A bulk donor with uniaxial chiral spin–orbit coupling

In effective atomic units, H = ½p² + 0.6(σ_xp_x + σ_yp_y) + σ_zp_z − 1/r, with Pauli matrices σ. Enclose E, the second level with J_z = L_z + σ_z/2 = 1/2, in the 3D continuum.

Bounds are rounded outwards (lower ones down, upper ones up). Gaps and percentages come from the printed numbers.

Without the attraction, H₀ has the lowest band ½p² − √((0.6p_x)² + (0.6p_y)² + p_z²). Its minimum is at |p| = 1, where the energy is E₀ = −1²/2 = −0.5.

Giving 0.165p² to the attraction puts its second level in this sector, n = 2, at −0.125/0.33. Then the band of H₀ − 0.165p² starts at −1²/1.34 = −50/67. Together, E ≥ −1.1251.

To prove E ≥ ε, show that H − ε has at most one negative eigenvalue. For a share t of the kinetic energy, write H − ε = [t(p² + λ²)/2 − 1/r] + W. The bracket is diagonal in the Sturmians, which are Coulomb functions with the common exponent λ and ⟨1/r⟩ = 1, here times i^ℓ. Its entries are tλn − 1, with n = radial nodes + ℓ + 1, so only the first few are negative. If W ≥ 0, then W ≥ WP(PWP)⁻¹PW for any projector P (Aronszajn), and with P on a few Sturmians that leaves a finite matrix.

Now P takes all Sturmians with n ≤ N. The upper bound is Rayleigh–Ritz's in the same shells, with its own λ, and both are checked in interval arithmetic.
N | functions | λ | t | lower | upper | gap/binding | seconds, given λ
2 | 4 | 1.4 | 0.28 | −0.97 | −0.12 | 3.9 | 0.008
3 | 9 | 1.4 | 0.22 | −0.86 | −0.628 | 1.1 | 0.008
5 | 25 | 1.2 | 0.186 | −0.751 | −0.702 | 0.22 | 0.01
7 | 49 | 1.2 | 0.17 | −0.7249 | −0.7168 | 0.037 | 0.01
10 | 100 | 1.2 | 0.166 | −0.71992 | −0.71949 | 0.0020 | 0.03
14 | 196 | 1.2 | 0.166 | −0.7197177 | −0.7197125 | 2.4e-5 | 0.07
20 | 400 | 1.2 | 0.16 | −0.7197154399 | −0.7197154341 | 2.6e-8 | 0.2
The binding energy obeys 0.2197154341 ≤ E₀ − E ≤ 0.2197154399, and relative gaps use its lower end. The earlier lower bound falls short of the best upper one by 185% (shared kinetic energy).

Keeping only the lowest angular momenta, at N = 14 and the same λ, with t searched afresh:
max ℓ | its weight in ψ at N = 20 (uncertified) | lower | upper
0 | 0.0403 | −1.17 | −0.12
1 | 0.3485 | −0.97 | −0.53
2 | 0.3256 | −0.84 | −0.656
3 | 0.1392 | −0.785 | −0.675
4 | 0.1021 | −0.744 | −0.7100

The best Ritz function's moments (uncertified) are ⟨1/r⟩ ≈ 0.441, ⟨r⟩ ≈ 2.97, ⟨σ_xp_x + σ_yp_y⟩ ≈ −0.368, ⟨σ_zp_z⟩ ≈ −0.778 and ⟨σ_z⟩ ≈ −0.0530.

Other levels, bounded the same way:
sector | level | lower | upper | level − E ≥ | ≤
J_z = 3/2 | 1 | −0.67732 | −0.67731 | 0.04239 | 0.04241
J_z = 5/2 | 1 | −0.58108 | −0.58103 | 0.13863 | 0.13869
J_z = 1/2 | 1 | −1.12304 | −1.12303 | −0.40333 | −0.40331

Varying a factor on the coupling:
factor | E₀ | binding at least | at most
0.3 | −0.045 | 0.16799 | 0.16800
0.7 | −0.245 | 0.21189 | 0.21191
1 | −0.5 | 0.21971 | 0.21972
1.4 | −0.98 | 0.21105 | 0.21106
So the binding energy isn't monotonic in it.